A donor with 29 nuclei, in a field

An electron spin 1/2 has H = 70 Sᶻ + Σ A S·I (model values, MHz) with 1 × ²⁰⁹Bi (I = 9/2, A = 10), 4 × ²⁹Si (I = 1/2, A = 8) and 24 × ²⁹Si (I = 1/2, A = 1). Bound the lowest energy E at M = Sᶻ + Σ Iᶻ = −8, 0 and 6.

Bounds are rounded outwards (lower ones down, upper ones up), and the pieces' minima and the coefficients in Hψ/ψ are rounded down. Gains and percentages come from the printed bounds.

A star of bonds has no sign problem, so by Perron–Frobenius each group's total spin K is maximal in the lowest state, K = (9/2, 2, 12). Give each a piece A S·K + βSᶻ − μm, with m = Sᶻ + Kᶻ. These sum to H − μM if Σβ = 70 + 2μ, and then E ≥ μM + the sum of their minima. Their lower Breit–Rabi levels are −A/4 − μm − ½√(A²(K+½)² + 2Aβm + β²), or AK/2 ± β/2 − μm in the stretched states m = ±(K+½). With μ = 0, β = (39, 30, 1) gives E ≥ −44.753 − 24.473 − 6.963 = −76.189 at every M.

Barta's bound is E ≥ min Hψ/ψ for any ψ > 0, with the off-diagonal elements made negative. View a group as 2K qubits with n up, and take ψ = Π zⁿ. To the diagonal energy, flip-flops add −Σ|A|z(2K − n)/2 with the electron up, and −Σ|A|n/(2z) with it down.

M = −8. The basis state Sᶻ = −1/2, Kᶻ = (9/2, 0, −12) gives E ≤ −(70 + 10×9/2 − 1×12)/2 = −51.5. With μ = −2.3 the minima are:
  A = 10, β = 34, at m = 3: −2.5 + 6.9 − ½√(50² + 2040 + 34²) ≥ −33.336
  A = 8, β = 18.4, at m = 1/2: −2 + 1.15 − ½√(20² + 147.2 + 18.4²) ≥ −15.731
  A = 1, β = 13, at m = −23/2: −0.25 − 26.45 − ½√(12.5² − 299 + 13²) ≥ −29.262
So E ≥ −33.336 − 15.731 − 29.262 + 18.4 = −59.929. With z = (1.6, 1.1, 0.071), Hψ/ψ is at least:
  electron up, Σn = 10: −91.952 + 13n₁ + 8.4n₂ + 0.535n₃, least at (0, 0, 10): −86.602
  electron down, Σn = 11: 1.5 − 8.125n₁ − 7.637n₂ − 7.543n₃, least at (9, 2, 0): −86.899
So E ≥ −86.899 by Barta. Diagonalizing 91 states certifies [−57.4469, −57.4468], with ⟨Kᶻ⟩ ≈ (3.21, 1.14, −11.92).

M = 0. The basis state Sᶻ = −1/2, Kᶻ = (9/2, 2, −6) gives E ≤ −(70 + 10×9/2 + 8×2 − 1×6)/2 = −62.5. With μ = −0.6 the minima are:
  A = 10, β = 21, at m = 4: −2.5 + 2.4 − ½√(50² + 1680 + 21²) ≥ −34.089
  A = 8, β = 20, at m = 3/2: −2 + 0.9 − ½√(20² + 480 + 20²) ≥ −18.989
  A = 1, β = 27.8, at m = −15/2: −0.25 − 4.5 − ½√(12.5² − 417 + 27.8²) ≥ −16.065
So E ≥ −34.089 − 18.989 − 16.065 = −69.143. With z = (1.7, 1.7, 1.7), Hψ/ψ is at least:
  electron up, Σn = 18: −125.6 + 13.5n₁ + 10.8n₂ + 1.35n₃, least at (0, 0, 18): −101.3
  electron down, Σn = 19: 1.5 − 7.942n₁ − 6.353n₂ − 0.795n₃, least at (9, 4, 6): −100.16
So E ≥ −101.3 by Barta. Diagonalizing 100 states certifies [−65.364, −65.363], with ⟨Kᶻ⟩ ≈ (4.38, 1.95, −5.86).

M = 6. The basis state Sᶻ = −1/2, Kᶻ = (9/2, 2, 0) gives E ≤ −(70 + 10×9/2 + 8×2)/2 = −65.5. With μ = −0.45 the minima are:
  A = 10, β = 22.1, at m = 4: −2.5 + 1.8 − ½√(50² + 1768 + 22.1²) ≥ −35.184
  A = 8, β = 21, at m = 3/2: −2 + 0.675 − ½√(20² + 504 + 21²) ≥ −19.663
  A = 1, β = 26, at m = 1/2: −0.25 + 0.225 − ½√(12.5² + 26 + 26²) ≥ −14.673
So E ≥ −35.184 − 19.663 − 14.673 − 2.7 = −72.22. With z = (1.8, 1.8, 22), Hψ/ψ is at least:
  electron up, Σn = 24: −375.3 + 14n₁ + 11.2n₂ + 11.5n₃, least at (0, 4, 20): −100.5
  electron down, Σn = 25: 1.5 − 7.778n₁ − 6.223n₂ − 0.523n₃, least at (9, 4, 12): −99.67
So E ≥ −100.5 by Barta. Diagonalizing 99 states certifies [−68.338, −68.337], with ⟨Kᶻ⟩ ≈ (4.39, 1.95, 0.14).

Each bound's distance from the upper end of E's enclosure, relative to that end's gain below the basis state. The last two bounds optimize a log ψ that is quadratic in the n's:
M | gain | pieces | Barta | quadratic, lower | quadratic, upper
−8 | 5.9468 | 42% | 495% | −57.65 (3.4%) | −57.4455 (0.022%)
0 | 2.863 | 132% | 1255% | −67.55 (76%) | −65.340 (0.80%)
6 | 2.837 | 137% | 1134% | −70.37 (72%) | −68.317 (0.70%)